The order of the low levels of HeH₃³⁺ (butterfly, R = 1.5 bohr)

Two electrons move in the continuum around fixed nuclei: two equilateral triangles of side R share the edge He–H(1) and have their tips at H(2) and H(3), with a dihedral angle of 120°, where R = 1.5. In atomic units Ĥ = h₁ + h₂ + 1/r₁₂, with h = −∇²/2 − 2/r_He − 1/r_H(1) − 1/r_H(2) − 1/r_H(3). Energies omit the nuclear repulsion, 2·1/1.5 + 3·2/1.5 + 1/2.25 ≈ 5.778. The point group is Cs, with He at (−0.46, −0.47, 0), H(1) at (0.08, 0.93, 0), H(2) at (0.42, 0, 1.13) and H(3) at (0.42, 0, −1.13). Levels are numbered 1¹A′, 2¹A′, … in each sector. How much of their order can be proved?

Bounds are rounded outwards (lower ones down, upper ones up). Gaps come from the printed numbers.

The states of h below −0.62 are counted by the eigenvalues above 1 of its Birman–Schwinger kernel. Expanding that in 2024 Sturmians, with a bound on the rest, shows that eigenvalue number 30 is at most 0.956, so there are only 29: 19×a′ + 10×a″. Gaussian orbitals |i⟩ approximate those, and 5×a′ + 2×a″ more allow for correlation. Bounds on their residuals prove h ≥ Σ eᵢ|i⟩⟨i| − 0.62(1 − P), where P projects on all 36. These are the main ones used below, with their radius about the centre of charge, their mean inverse distance from each kind of centre (which shows where they sit) and their e:

orbital | √⟨r²⟩ | ⟨1/r_He⟩ | ⟨1/r_H(1)⟩ | ⟨1/r_H(2)⟩ | e
1a′ | 0.966 | 1.86 | 0.79 | 0.74 | −4.109
2a′ | 1.37 | 1.03 | 1.11 | 0.73 | −2.713
1a″ | 1.53 | 0.71 | 0.65 | 0.95 | −2.504
3a′ | 1.63 | 0.71 | 0.77 | 0.68 | −2.175
4a′ | 2.2 | 0.67 | 0.52 | 0.52 | −1.718
5a′ | 2.2 | 0.56 | 0.60 | 0.57 | −1.489
2a″ | 2.3 | 0.56 | 0.48 | 0.53 | −1.386
6a′ | 2.5 | 0.52 | 0.53 | 0.46 | −1.318

Without repulsion a configuration has its bare energy, the sum of its e. A state with an electron outside P is only known to lie above −4.109 − 0.62 = −4.729, a ceiling on every bound from these orbitals. Bazley's projection restores part of the repulsion: by Cauchy–Schwarz, 1/r₁₂ is at least the operator that is (Q r₁₂ Q)⁻¹ on a set Q of configurations and 0 elsewhere, so that replacement lowers every level. Here Q holds all 1296 products, and the true Ĥ in the same space gives upper bounds (33 s). Each gap is relative to the level's distance below the one-electron ion at −4.108.

level | leading configuration (uncertified) | its bare energy | lower | upper | gap
1¹A′ | (1a′)² 94% | −4.109 − 4.109 = −8.218 | −7.217 | −7.152 | 2.1%
1³A′ | 1a′ 2a′ 98% | −4.109 − 2.713 = −6.822 | −6.218 | −6.200 | 0.86%
1³A″ | 1a′ 1a″ 98% | −4.109 − 2.504 = −6.613 | −6.031 | −6.009 | 1.2%
2¹A′ | 1a′ 2a′ 90% | −4.109 − 2.713 = −6.822 | −5.980 | −5.900 | 4.5%
1¹A″ | 1a′ 1a″ 95% | −4.109 − 2.504 = −6.613 | −5.919 | −5.864 | 3.1%
2³A′ | 1a′ 3a′ 98% | −4.109 − 2.175 = −6.284 | −5.706 | −5.693 | 0.82%
3¹A′ | 1a′ 3a′ 93% | −4.109 − 2.175 = −6.284 | −5.616 | −5.584 | 2.2%
3³A′ | 1a′ 4a′ 96% | −4.109 − 1.718 = −5.827 | −5.339 | −5.325 | 1.2%
4¹A′ | 1a′ 4a′ 89% | −4.109 − 1.718 = −5.827 | −5.281 | −5.248 | 2.9%
4³A′ | 1a′ 5a′ 90% | −4.109 − 1.489 = −5.598 | −5.134 | −5.115 | 1.9%
5¹A′ | 1a′ 5a′ 87% | −4.109 − 1.489 = −5.598 | −5.123 | −5.097 | 2.6%
2³A″ | 1a′ 2a″ 91% | −4.109 − 1.386 = −5.495 | −5.036 | −5.018 | 2.0%
2¹A″ | 1a′ 2a″ 84% | −4.109 − 1.386 = −5.495 | −5.027 | −5.005 | 2.5%
5³A′ | 1a′ 6a′ 79% | −4.109 − 1.318 = −5.427 | −5.018 | −5.003 | 1.7%

The same calculation puts every other level at −5.000 or above, so exactly 7·1 + 7·3 = 28 states lie lower, counting each level's spin and spatial degeneracy. The proved order is 1¹A′ < 1³A′ < 1³A″ < {2¹A′, 1¹A″} < 2³A′ < 3¹A′ < 3³A′ < 4¹A′ < {4³A′, 5¹A′} < {2³A″, 2¹A″, 5³A′}, with overlapping enclosures in braces. Repulsion puts 1³A″ below 2¹A′, although 1a′ 1a″ starts 0.209 above 1a′ 2a′.

Separate Temple–Lehmann bounds with correlated Gaussians narrow 1¹A′ to [−7.1599297, −7.1598942], 1³A′ to [−6.203178, −6.202980], 1³A″ to [−6.0123346, −6.0122464], 2¹A′ to [−5.9137, −5.9126] and 3¹A′ to [−5.5924, −5.5895].

Where one configuration makes up at least half of both a triplet and a singlet of the same symmetry, the best of these enclosures test Hund's rule. The means are those of the pure configuration in each spin:

configuration | levels | ⟨r₁₂⟩ | ⟨1/r₁₂⟩ | singlet − triplet | lower level
1a′ 2a′ | 1³A′, 2¹A′ | 1.79, 1.42 | 0.640, 0.986 | [0.289280, 0.290578] | triplet
1a′ 1a″ | 1³A″, 1¹A″ | 1.84, 1.56 | 0.622, 0.811 | [0.0932464, 0.1483346] | triplet
1a′ 3a′ | 2³A′, 3¹A′ | 1.88, 1.66 | 0.617, 0.776 | [0.1006, 0.1165] | triplet
1a′ 4a′ | 3³A′, 4¹A′ | 2.20, 2.12 | 0.530, 0.650 | [0.044, 0.091] | triplet
1a′ 5a′ | 4³A′, 5¹A′ | 2.29, 2.25 | 0.517, 0.571 | [−0.008, 0.037] | undecided
1a′ 2a″ | 2³A″, 2¹A″ | 2.31, 2.27 | 0.513, 0.562 | [−0.009, 0.031] | undecided